Rydberg blockade on a 17-site patch of the maple-leaf lattice, at detuning Δ = 6

17 atoms sit on a triangular grid of spacing 1 (dots are empty):
   .   1   2   3   .
 .   .   4   5   .
   .   .   6   7   .
 8   9  10  11  12
  13  14  15   .  16
 .   .   .   .  17
A radius of 1.3 blockades 29 pairs. No such pair may be doubly excited. In units of half the Rabi frequency, H = −Σ σˣᵢ − Δk on the allowed configurations, where k counts excited atoms and Δ = 6. Bound the lowest energy E₀.

Bounds, including those on Hψ/ψ, ⟨k⟩ and the cliques' levels, are rounded outwards (lower ones down, upper ones up). Widths come from the printed bounds.

Keeping the blockade only inside the cliques {1,2,4}, {3}, {5,6}, {7,11,12}, {8,9,13}, {10,14,15}, {16,17} enlarges the space, which can only lower the energy. Each clique is then a superatom whose drive grows as √size, with lowest level −(6 + √(36 + 4×3))/2 > −6.465, −(6 + √(36 + 4×2))/2 > −6.317 and −(6 + √(36 + 4×1))/2 > −6.163, so E₀ ≥ −4×6.465 − 2×6.317 − 6.163 = −44.657.

Off-diagonal elements are ≤ 0, so E₀ ≥ min Hψ/ψ for any ψ > 0 (Barta). The N(k) configurations with k excitations leave at most F(k) atoms free to be excited. Take ψ = 2.2ᵏ. Then Hψ/ψ (last column) is lowest for an excited set that leaves the most free:
k | N | such a set | its free atoms | F | −k/2.2 − 6k − 2.2F ≥
0 | 1 | {} | {1…17} | 17 | −37.4
1 | 17 | {17} | {1…15} | 15 | −39.46
2 | 107 | {1,3} | {6…17} | 12 | −39.31
3 | 315 | {1,3,17} | {6…15} | 10 | −41.37
4 | 451 | {1,3,8,17} | {6,7,10,11,12,14,15} | 7 | −41.22
5 | 298 | {1,3,6,12,17} | {8,9,13,14,15} | 5 | −43.28
6 | 77 | {1,3,6,12,15,17} | {8,9,13} | 3 | −45.33
7 | 4 | {1,3,6,8,12,14,17} | {} | 0 | −45.19
So this ψ gives E₀ ≥ −45.33. From above, ψ = 16ᵏ weights the rows by N×256ᵏ, mostly k = 6 (7.0%) and k = 7 (92.9%). The unrounded weights give ⟨k⟩ ≥ 6.928, so E₀ ≤ −(6 + 2/16)⟨k⟩ ≤ −42.43.

Now let ψ be any function of k. Barta gives E₀ ≥ −45.08 if every ratio r(k) = ψ(k+1)/ψ(k) has F(k)r(k) ≤ 45.08 − 6k − k/r(k−1). Rounding each down:
  r(0) = 45.08/17 → 2.651
  r(1) = (45.08 − 6 − 1/2.651)/15 → 2.58
  r(2) = (45.08 − 12 − 2/2.58)/12 → 2.692
  r(3) = (45.08 − 18 − 3/2.692)/10 → 2.596
  r(4) = (45.08 − 24 − 4/2.596)/7 → 2.791
  r(5) = (45.08 − 30 − 5/2.791)/5 → 2.657
  r(6) = (45.08 − 36 − 6/2.657)/3 → 2.273
and finally 45.08 − 42 − 7/2.273 ≈ 0.00037 ≥ 0. This is a tridiagonal eigenproblem with squared off-diagonals (k+1)F(k) = 17, 30, 36, 40, 35, 30, 21. Rayleigh's upper bound replaces F(k) by its mean (k+1)N(k+1)/N(k), giving 17, 2²×107/17 ≈ 25.2, 3²×315/107 ≈ 26.5, 4²×451/315 ≈ 22.9, 5²×298/451 ≈ 16.5, 6²×77/298 ≈ 9.30, 7²×4/77 ≈ 2.55.

Barta's and Rayleigh's bounds, each optimized separately, with parameters counted after symmetry and widths relative to the 1.4672 that driving provably gains below −42:
  ψ(k), from the two tridiagonal eigenvalues (7 parameters): [−45.0788, −42.4511], 179%
  a factor per excited atom (17 parameters, 0.2 s): [−43.6785, −43.4512], 15%
  × a function of k (23 parameters, 0.2 s): [−43.5999, −43.4512], 10%
  × a factor per free atom (36 parameters, 0.8 s): [−43.4745, −43.4663], 0.56%
  × pair factors at distance 2 in the blockade graph (59 parameters, 3 s): [−43.4740, −43.4663], 0.52%
  eigenvector (all 1270 configurations): [−43.4673, −43.4672]

Eigenvectors also give E₀ ≥ −41.7761 at Δ = 5.75 and −45.1628 at 6.25. By concavity in Δ, the ground state's ⟨k⟩ lies between 4(43.4672 − 41.7761) = 6.7644 and 4(45.1628 − 43.4672) = 6.7824. So a measurement finds one of the 4 maximum independent sets with probability ≥ ⟨k⟩ − 6 ≥ 0.7644 (numerically 0.79).